Six neutrons in the 0i13/2 shell with J = 0 and J = 2 pairing: bounds on the lowest I = 2 level

Six neutrons occupy one j = 13/2 orbit, a finite basis of 14 states, as in the simplest model of ¹⁸⁸Pb on a ¹⁸²Pb core. In MeV,
H = −n₀ − n₂,
where n_J counts the pairs of angular momentum J = 0, 2, …, 12. Bound E, the lowest of the seven levels with total spin I = 2.

Bounds are rounded outwards (lower ones down, upper ones up), and the certificate's collected terms down. Gaps and percentages come from the printed numbers.

⟨H⟩ depends only on the mean n_J ≥ 0, so minimizing it under any conditions that every state obeys bounds E from below. There are 6·5/2 = 15 pairs, so E ≥ 15·(−1) = −15. Written as a sum over pairs, I² fixes X = 6 n₂ + 20 n₄ + 42 n₆ + 72 n₈ + 110 n₁₀ + 156 n₁₂ at I(I + 1) + 6·4·j(j + 1) = 6 + 1170 = 1176. These sum rules give −7.760, at n₂ = 194/25 and n₁₂ = 181/25.

The square of the rank-k multipole operator (k = 2, …, 13) can't be negative. Recoupled into pairs, it is G_k = 6 + 2 Σ R_k(J) n_J ≥ 0, with R_k(J) = −14{13/2 13/2 J; 13/2 13/2 k} (a 6j symbol). With v particles unpaired (the seniority), the quasi-spin Casimir gives n₀ = (6 − v)(10 − v)/28. The levels divide into 1 with v = 2, 3 with v = 4 and 3 with v = 6, so n₀ ≤ 8/7.

Of these 13 inequalities the minimum violates five. Each step imposes the violated one that raises the bound most. Only the closest runners-up are named, and bounds come from the unrounded minima.
1. G₁₃ ≈ 6 − 2 n₀ − 1.3 n₂ − 0.4673 n₄ − 0.0885 n₆ − 0.008 n₈ − 0.0003 n₁₀ − 3×10⁻⁶ n₁₂ is −4.09 there. Imposing G₁₃ ≥ 0 gives E ≥ −4.614, at n₂ ≈ 4.61, n₁₀ ≈ 10.26 and n₁₂ ≈ 0.125. In its place, G₃ (which was −9.2) would give −4.763, G₅ (which was −3.1) would give −7.054 and G₁₀ (which was −1.5) would give −7.741.
2. G₃ = 6 − (48620 n₀ + 31603 n₂ + 2105 n₄ − 19994 n₆ − 16654 n₈ + 10725 n₁₀ + 17303 n₁₂)/24310 is −4.61 there. Imposing G₃ ≥ 0 gives E ≥ −4.584, at n₂ ≈ 4.584, n₈ ≈ 5.063, n₁₀ ≈ 1.112 and n₁₂ ≈ 4.241. In its place, G₈ (which was −4.9) would give −4.593.
3. G₅ = 6 − (184756 n₀ + 39083 n₂ − 81415 n₄ − 2886 n₆ + 64614 n₈ − 60159 n₁₀ + 73931 n₁₂)/92378 is −2.15 there. Imposing G₅ ≥ 0 gives E ≥ −4.332, at n₂ ≈ 4.33, n₈ ≈ 4.65, n₁₀ ≈ 2.69 and n₁₂ ≈ 3.33. In its place, G₁₀ (which was −2.1) would give −4.405.
4. G₁₀ = 6 + (50388 n₀ − 24225 n₂ + 14877 n₄ − 2910 n₆ − 17610 n₈ − 3607 n₁₀ − 117 n₁₂)/25194 is −1.8 there. Imposing G₁₀ ≥ 0 gives E ≥ −4.232, at n₂ ≈ 4.23, n₆ ≈ 2.59, n₈ ≈ 2.01, n₁₀ ≈ 1.41 and n₁₂ ≈ 4.75.
Now all 13 hold, and G₁₃ is no longer tight. For a certificate, subtract the conditions with rounded multipliers, collect terms, and give all 15 pairs the lowest coefficient:
H ≥ H − 0.3364 G₃ − 0.1096 G₅ − 0.05465 G₁₀ − 0.005274 (X − 1176)
≥ 3.19832 − 0.21730 n₀ − 0.49541 n₂ − 0.20522 n₄ − 0.49530 n₆ − 0.49533 n₈ − 0.49528 n₁₀ − 0.49534 n₁₂
≥ 3.19832 − 15·0.49541 ≥ −4.233. The unrounded certificate, which isn't printed, proves the stronger −4.232.
Leaving out one group at a time, the linear program falls to −7.741 without the odd-rank G_k and to −4.332 without the even-rank G_k, and can spare seniority.

Trial states in this sector bound E from above. The one of seniority 2, with n_J ≈ 1.14, 1.54, 1.76, 2.02, 2.08, 2.43, 4.04, gives E ≤ −2.679. One of greatest G₂, with n_J ≈ 0.90, 1.31, 2.57, 2.24, 1.67, 1.77, 4.54, gives E ≤ −2.208. The best I = 2 vector in 146 determinants (50 ms), with n_J ≈ 1.07, 1.69, 1.37, 1.87, 2.43, 3.01, 3.55, gives E ≤ −2.764. The best vector's excess of 1.469 MeV over −4.233 comes from the certificate's terms (multiplier times value in the unrounded state), led by 0.29019·1.37 for n₄ (27%), 0.3364·0.889 for G₃ (20%), 0.27811·1.07 for n₀ (20%), 0.05465·4.97 for G₁₀ (18%) and 0.1096·1.83 for G₅ (14%). The other 1% is rounding and smaller terms.

For O of the form a†a†a† (T1) or a†a†a (T2), the three-body terms of O†O + OO† ≥ 0 cancel, which leaves 34 matrix conditions on the n_J, of size ≤ 7. Step 4 violates 19, above all T2 at rank 7/2. That one implies −61 n₀ − 70 n₂ + 180 n₄ + 52 n₆ − 45 n₈ + 78 n₁₀ − 44 n₁₂ ≥ 0, where step 4 has −351, and this cut alone gives −3.781. With all 34, a minimum (uncertified) has n_J ≈ 0.46, 2.66, 0.80, 2.24, 2.27, 3.01, 3.57.
conditions | E ≥ | gap | time
sum rules | −7.760 | 281% | <1 ms
linear program | −4.232 | 83% | 2 ms
+ T1 | −3.866 | 62% | 20 ms
+ T2 | −3.124 | 20% | 70 ms
Gaps to the upper bound are shares of the 1.775 MeV of binding below −0.989, the mean energy of all states. So −3.124 ≤ E ≤ −2.764 MeV, with the lower bound from the T2 row, whose own certificate isn't printed.

Nearby spins have these numbers of levels, two lower bounds and upper bound.
I | levels | linear program | + T1, T2 | E ≤
0 | 4 | −4.264 | −3.147 | −3.075
1 | 1 | −4.253 | −3.118 | −0.607
2 | 7 | −4.232 | −3.124 | −2.764
3 | 5 | −4.201 | −3.101 | −2.161
4 | 11 | −4.158 | −3.069 | −2.814
5 | 7 | −4.106 | −3.030 | −1.913
6 | 13 | −4.042 | −2.981 | −2.704
7 | 9 | −3.969 | −2.921 | −2.125
The ground state lies at or below −3.075. Run on all 24 possible spins, listed or not, the linear program leaves I ≤ 14 for it, the least bound among the rest being −2.998 at I = 15. Adding T1 and T2 leaves I ≤ 3, the least bound among the rest being −3.069 at I = 4.